Exactly solvable pieces for the spin-1/2 Heisenberg model on a partly diamond-decorated square-octagon lattice, J = (1, 1, 1)

Spins 1/2 sit on the infinite square-octagon lattice with each bond of one kind replaced by a bonded pair of sites, each joined to both its ends. Its 2D cell has eight sites (A1 to A4, B1 to B4), and A4(−1,0) is A4 shifted by (−1,0) cells. Each cell's 14 bonds form three symmetry classes:
class 1, J₁ = 1: A1–A3, A1–A4(−1,0), A2–A3(0,−1), A2–A4(−1,−1) (original bonds, making squares)
class 2, J₂ = 1: A1–B1, A1–B3, A2–B1, A2–B3, A3–B2, A3–B4, A4–B2, A4–B4 (making squares)
class 3, J₃ = 1: B1–B3, B2–B4 (making dimers)
H = Σ J Sᵢ·Sⱼ counts each bond once, with ħ = 1. Bound the ground-state energy per site, e.

Decimal bounds are rounded outwards (lower ones down, upper ones up). Gaps and percentages come from the printed numbers.

Let cₖ be the mean of ⟨S·S⟩ over class k. The classes have 1/2, 1 and 1/4 bonds per site, so e = (1/2)c₁ + c₂ + (1/4)c₃. An operator inequality on a small piece, averaged over its symmetry copies, constrains c₁, c₂ and c₃ in any state. Minimizing e under such constraints gives a lower bound. A piece's sites are numbered as listed, and a sum of spins shares its letter with its quantum number.

Single bonds allow −3/4 ≤ c₁, c₂, c₃ ≤ 1/4, so e ≥ −21/16, with the optimum c = (−3/4, −3/4, −3/4).

Stars.
(a) On the three-arm star {B1, A1, A2, B3}, K = S₂+S₃+S₄ and T = S₁+K give S₁·K = (1/2)T(T+1) − (1/2)K(K+1) − 3/8, with minimum −5/4 at (K, T) = (3/2, 1) (next −3/4 at (1/2, 0), then 1/4 at (1/2, 1)). Its bonds 1–2, 1–3 (class 2) and 1–4 (class 3) give 2c₂ + c₃ ≥ −5/4, which the last optimum's −9/4 violates.
(b) On the four-arm star {A1, A3, B1, B3, A4(−1,0)}, K = S₂+S₃+S₄+S₅ and T = S₁+K give S₁·K = (1/2)T(T+1) − (1/2)K(K+1) − 3/8, with minimum −3/2 at (K, T) = (2, 3/2) (next −1 at (1, 1/2), then 0 at (0, 1/2)). Its bonds 1–2, 1–5 (class 1) and 1–3, 1–4 (class 2) give 2c₁ + 2c₂ ≥ −3/2, which the last optimum's −3 violates.
By (a) and (b), e = (1/4)(2c₂ + c₃) + (1/4)(2c₁ + 2c₂) ≥ −5/16 − 3/8 = −11/16, now at c = (−1/2, −1/4, −3/4).

Simplices.
(c) On the triangle {A2, B1, B3}, T = S₁+S₂+S₃ gives S₁·S₂ + S₁·S₃ + S₂·S₃ = (1/2)T(T+1) − 9/8, with minimum −3/4 at T = 1/2 (next 3/4 at 3/2). Its bonds 1–2, 1–3 (class 2) and 2–3 (class 3) give 2c₂ + c₃ ≥ −3/4, which the last optimum's −5/4 violates.
By (b) and (c), e = (1/4)(2c₁ + 2c₂) + (1/4)(2c₂ + c₃) ≥ −3/8 − 3/16 = −9/16, now at c = (−1/2, −1/4, −1/4).

Complete multipartite pieces.
(d) On the square {A1, A2, B1, B3} (opposite corners first), K = S₁+S₂, L = S₃+S₄ and T = K+L give K·L = (1/2)T(T+1) − (1/2)L(L+1) − (1/2)K(K+1), with minimum −2 at (K, L, T) = (1, 1, 0) (next −1 at (1, 1, 1)). Its four bonds of class 2 give 4c₂ ≥ −2, which the last optimum's −1 satisfies.
They gain nothing, as c = (−1/2, −1/4, −1/4) still satisfies both inequalities kept for these pieces. The other is 4c₁ ≥ −2, from equal weights on the square {A1, A2(0,1), A3, A4(−1,0)} (opposite corners first).

Pieces with weighted inner bonds gain nothing, as c = (−1/4, −1/2, 1/4) has the same energy and satisfies the earlier ones and all 11 inequalities kept for these pieces, which aren't listed here.

Trial states give upper bounds.
Put A3, A4, B1 and B3 down and A1, A2, B2 and B4 up in every cell. Then 4 of 4, 8 of 8 and 0 of 2 bonds are antiparallel, so c = (−1/4, −1/4, 1/4) and e ≤ −5/16 = −0.3125.
On each antiparallel bond, with i up and j down, now apply exp(−2iθ SˣᵢSʸⱼ), and write s = sin θ, u = cos θ. These gates commute, and a partner of spin S shortens a site's mean spin by u^(2S). Summing 2S over a site's partners gives m = 4 (A1, A2, A3, A4) and 2 (B1, B2, B3, B4). With g = uᵐ⁻¹, a gated bond's ⟨S·S⟩ is multiplied by gᵢgⱼ + s(gᵢ + gⱼ), and any other's by u^(2S) for each partner that its ends don't share:
  c₁ = −(1/4)u⁶ − (1/2)su³
  c₂ = −(1/4)u⁴ − (1/4)su − (1/4)su³
  c₃ = 1/4
At s = 0.32, c ≈ (−0.3169, −0.3452, 0.25) and e ≤ −0.4411.
Or isolate the square {A1, A2(0,1), A3, A4(−1,0)} and the bonds {B1, B3} and {B2, B4}, repeated in every cell. Rotation-averaged ground states make all other bonds vanish. On {A1, A2(0,1), A3, A4(−1,0)}, the levels are those of (d). So e ≤ (−2 − 2 × 3/4)/8 = −7/16 = −0.4375.

Each row keeps the pieces above it, except in the last column. Gaps run from the exact fractions above to the −0.4411 of the gated state, relative to its magnitude.
pieces added | inequalities kept for these pieces (the strongest for each left side) | e ≥ | gap | e ≥ from these and single bonds
single bonds | 6 | −1.3125 | 198% | −1.3125
stars | 7 | −0.6875 | 56% | −0.6875
simplices | 1 | −0.5625 | 28% | −0.8125
complete multipartite pieces | 2 | −0.5625 | 28% | −0.9375
pieces with weighted inner bonds | 11 | −0.5625 | 28% | −0.5625
The last column also rests on:
  2c₁ + 4c₂ + c₃ ≥ −9/4, from weights 2 (1–2, 1–3, 1–4) and 1 (3–4) on the tailed triangle {A1, A3, B1, B3}
  for simplices, e = (1/2)c₁ + (1/4)(−c₃) + (1/2)(2c₂ + c₃) ≥ −3/8 − 1/16 − 3/8 = −13/16
  for complete multipartite pieces, e = (1/4)c₃ + (1/4)(4c₂) + (1/8)(4c₁) ≥ −3/16 − 1/2 − 1/4 = −15/16
  for pieces with weighted inner bonds, e = (1/4)(2c₁ + 4c₂ + c₃) ≥ −9/16
Of the inequalities kept in all rows together, 15 aren't printed above, as no bound in the table needs them.

So −0.5625 ≤ e ≤ −0.4411. The gated state leaves slack 0.1758 in (b) and 0.3096 in (c). Multiplied by 1/4 and 1/4, that is 36% and 64% of the gap of 0.1214. With e ≤ −0.4411, single bonds and the lettered inequalities force c₁ ≤ −0.007; −0.500 ≤ c₂ ≤ 0.122.

Varying J₃ alone also uses:
  4c₁ + 4c₂ + c₃ ≥ −11/4, from weights 2 (1–2, 1–3, 1–4, 1–5) and 1 (4–5) on the 5-site piece {A1, A3, A4(−1,0), B1, B3}
The bound is then a broken line:
J₃ | optimal c | e ≥
0 to 3/2 | (−1/4, −1/2, 1/4) | −5/8 + (1/16)J₃
3/2 to 2 | (−1/2, 0, −3/4) | −1/4 − (3/16)J₃
From J₃ = 3/2 to 2 the bound equals the energy of the product of pieces, which is therefore a ground state there.